An electron in a layer with an electric field and a magnetic field: hypervirial bounds

In effective atomic units, H = −½ d²/dz² + 0.01z + 0.00125z² acts in the 1D continuum region 0 < z < 10, with ψ = 0 on both walls. The electric force is 0.01, towards the left wall. A magnetic field B = 0.05 lies in the plane of the walls, and the momentum along them centres its parabola at z = 0. Use moments of the density to locate E, the lowest level, and its force on the wall at z = R = 10, meaning −∂E/∂R at fixed potential.

Bounds, including intermediate ones, are rounded outwards (lower ones down, upper ones up), and the e at which the search starts is rounded down. Gaps come from the printed numbers.

With z = 10x and e = 200E, u = ψ obeys −u″ + Qu = eu, where Q = 20x + 25x². Let ∫u² dx = 1 and w = u′(1)². For g(0) = 0, the commutator with g∂ + ∂g gives ⟨Dg⟩ = g(1)w, where Dg = ½g‴ + 2(e − Q)g′ − Q′g. So
  g = x: w = 2e − 60⟨x⟩ − 100⟨x²⟩
  g = x²: w = 4e⟨x⟩ − 100⟨x²⟩ − 150⟨x³⟩
  g = x³: w = 6e⟨x²⟩ + 3 − 140⟨x³⟩ − 200⟨x⁴⟩
  g = x⁴: w = 8e⟨x³⟩ + 12⟨x⟩ − 180⟨x⁴⟩ − 250⟨x⁵⟩
  g = x⁵: w = 10e⟨x⁴⟩ + 30⟨x²⟩ − 220⟨x⁵⟩ − 300⟨x⁶⟩
  g = x⁶: w = 12e⟨x⁵⟩ + 60⟨x³⟩ − 260⟨x⁶⟩ − 350⟨x⁷⟩
  g = x⁷: w = 14e⟨x⁶⟩ + 105⟨x⁴⟩ − 300⟨x⁷⟩ − 400⟨x⁸⟩
  g = x⁸: w = 16e⟨x⁷⟩ + 168⟨x⁵⟩ − 340⟨x⁸⟩ − 450⟨x⁹⟩
If Dg > 0 inside and g(1) ≤ 0, the two sides have opposite signs, so no level has that e. Dg is linear in e, so checking two energies excludes all between. The windows below are placed knowing the levels, from local-energy bounds.

Since 0.01z + 0.00125z² ≥ 0, and the lowest level without it is at least 0.04934, E ≥ 0.04934. The search therefore starts at e = 9.

g = x − 9x² + 14x³ − 7x⁴ has g(1) = −1 and
  Dg = e(2 − 36x + 84x² − 56x³) + 42 − 144x + 800x² − 610x³ − 1540x⁴ + 1750x⁵.
At e = 9 that is 60 − 468x + 1556x² − 1114x³ − 1540x⁴ + 1750x⁵, which stays above 17 on 0 < x < 1, coming closest near x = 0.21.
At e = 16 that is 74 − 720x + 2144x² − 1506x³ − 1540x⁴ + 1750x⁵, which stays above 0.14 on 0 < x < 1, coming closest near x = 0.24.
This excludes 9 ≤ e ≤ 16.

g = 3x − 8x² − 31x³ + 117x⁴ − 130x⁵ + 49x⁶ has g(1) = 0 and
  Dg = e(6 − 32x − 186x² + 936x³ − 1300x⁴ + 588x⁵) − 93 + 1224x − 3400x² + 8480x³ − 14860x⁴ − 650x⁵ + 26260x⁶ − 17150x⁷.
At e = 16 that is 3 + 712x − 6376x² + 23456x³ − 35660x⁴ + 8758x⁵ + 26260x⁶ − 17150x⁷, which stays above 2.9 on 0 < x < 1, coming closest near x = 0.
At e = 21 that is 33 + 552x − 7306x² + 28136x³ − 42160x⁴ + 11698x⁵ + 26260x⁶ − 17150x⁷, which stays above 2 on 0 < x < 1, coming closest near x = 0.62.
This excludes 16 ≤ e ≤ 21.

g = −11x² + 58x³ − 68x⁴ − 95x⁵ + 280x⁶ − 228x⁷ + 64x⁸ has g(1) = 0 and
  Dg = e(−44x + 348x² − 544x³ − 950x⁴ + 3360x⁵ − 3192x⁶ + 1024x⁷) + 174 − 816x − 1750x² + 10330x³ − 23300x⁴ + 48652x⁵ − 44300x⁶ − 29600x⁷ + 69440x⁸ − 28800x⁹.
At e = 33 that is 174 − 2268x + 9734x² − 7622x³ − 54650x⁴ + 159532x⁵ − 149636x⁶ + 4192x⁷ + 69440x⁸ − 28800x⁹, which stays above 0.15 on 0 < x < 1, coming closest near x = 0.49.
At e = 40 that is 174 − 2576x + 12170x² − 11430x³ − 61300x⁴ + 183052x⁵ − 171980x⁶ + 11360x⁷ + 69440x⁸ − 28800x⁹, which stays above 0.53 on 0 < x < 1, coming closest near x = 0.59.
This excludes 33 ≤ e ≤ 40.

Local-energy bounds show that the lowest level is the only one between e = 21 and 33, with the next Δ ≈ 33.1 higher. For each degree of g, linear programs extend chains of excluded windows inwards from those two values until the steps become small, each aimed part of the way to the known level and checked exactly. On what is left, any g with g(1) = 1 puts w between the extremes of Dg.
degree | new windows | e ≥ | e ≤ | gap/Δ | w ≥ | w ≤ | seconds
4 | 0 | 21 | 33 | 0.36 | 0 | 15 | 0.06
6 | 2 | 22 | 33 | 0.33 | 0 | 12 | 0.1
8 | 10 | 23.0 | 26.0 | 0.091 | 2.6 | 6.1 | 0.2
10 | 11 | 24.75 | 25.23 | 0.015 | 5.00 | 5.29 | 0.3
12 | 13 | 24.888 | 24.909 | 6.3e-4 | 5.114 | 5.136 | 0.5
14 | 10 | 24.8994 | 24.9008 | 4.2e-5 | 5.1267 | 5.1282 | 0.5
The best of these give 0.1244970 ≤ E ≤ 0.1245040, and the force w/(2R³) = w/2000 lies between 0.00256335 and 0.00256410.

The eigenfunction has e ≈ 24.900, ⟨x⟩ ≈ 0.4129 and ⟨x²⟩ ≈ 0.1990 (uncertified), so the first relation reads w ≈ 49.800 − 24.774 − 19.900 ≈ 5.13.